Relaxation rate of a birth–death process with pairwise autocatalysis

A count n = 0, 1, 2, … rises by one at rate b(n) = 6 + 0.25n(n − 1) (inflow + pairwise autocatalysis) and falls by one at rate d(n) = 4n + 0.25n(n − 1) + 0.05n(n − 1)(n − 2) (decay + pairwise competition + three-body loss). Bound the generator's gap Δ, with no cut-off on n.

Bounds are rounded outwards (lower ones down, upper ones up), and the constant B in Hardy's inequality is rounded up. Percentages come from the printed bounds.

For any observable f, the differences f(n+1) − f(n) decay under a tridiagonal matrix whose row n is −d(n), a(n) = b(n) + d(n+1), −b(n+1). Constants drop out, so its lowest level is Δ. A positive trial vector with successive ratios v(n) gives Chen's Barta-type bound Δ ≥ inf κ(n), κ = a(n) − d(n)/v(n−1) − b(n+1)v(n).
With v = 1, κ = 0.15n² − 0.15n + 4, and runs 4, 4, 4.3, 4.9, 5.8, 7, …. Its least value is at n = 0, so Δ ≥ 4.

From π(n+1)/π(n) = b(n)/d(n+1), the equilibrium π runs 0.231, 0.347, 0.245, 0.115, 0.043, 0.014, 0.0040, …, with median 1. Hardy's inequality gives Δ ≥ 1/(4B), where B is the largest product of a tail's probability and the resistance Σ1/(πb) between it and the median. From the unrounded π, the largest on each side are 1/b(0) = 1/6 for n = 0 and 0.422 × 0.481 for n ≥ 2. So Δ ≥ 1/(4 × 0.203) ≥ 1.23.

To force κ ≥ x, take p(n) = b(n+1)v(n) from the pivots p(n) = a(n) − x − b(n)d(n)/p(n−1):
n | b | d | a | p at x = 4.3, rounded down | at 4.4, up
0 | 6 | 0 | 10 | 5.7 | 5.6
1 | 6 | 4 | 14.5 | 5.98 | 5.82
2 | 6.5 | 8.5 | 20.3 | 6.76 | 6.41
3 | 7.5 | 13.8 | 27.7 | 8.08 | 7.16
4 | 9 | 20.2 | 37 | 10.2 | 7.21
5 | 11 | 28 | 48.5 | 14 | 1.39
6 | 13.5 | 37.5 | 62.5 | – | −306
As p(5) ≥ b(6), continue with v = 1. Then κ(6 + j) − 4.3 ≥ 0.15j² + 1.65j + 4.2 ≥ 0, so Δ ≥ 4.3. The pivot −306 shows that a finite block has a level at or below 4.4, so Δ ≤ 4.4.

The same two tests, with x optimized:
pivots kept | tail v | Δ ≥ | Δ ≤ | width over the best upper bound | seconds
2 | 1 | 3.99 | 6.86 | 66% | 0.05
3 | 1 | 4.09 | 5.48 | 32% | 0.05
5 | 1 | 4.273 | 4.53 | 5.9% | 0.05
7 | 1 | 4.3253 | 4.356 | 0.71% | 0.04
9 | 1 | 4.33177 | 4.3343 | 0.058% | 0.05
10 | 1 | 4.33218 | 4.33283 | 0.015% | 0.04
12 | 1 | 4.33231 | 4.33235 | <0.001% | 0.05

So 4.33231 ≤ Δ ≤ 4.33235, a width of under 0.001% of the upper bound. Hardy reaches 28% of that bound, and v = 1 reaches 92%. The test function n has ⟨b⟩/Var n ≈ 6.54/1.50, about 1.01 times that bound (uncertified).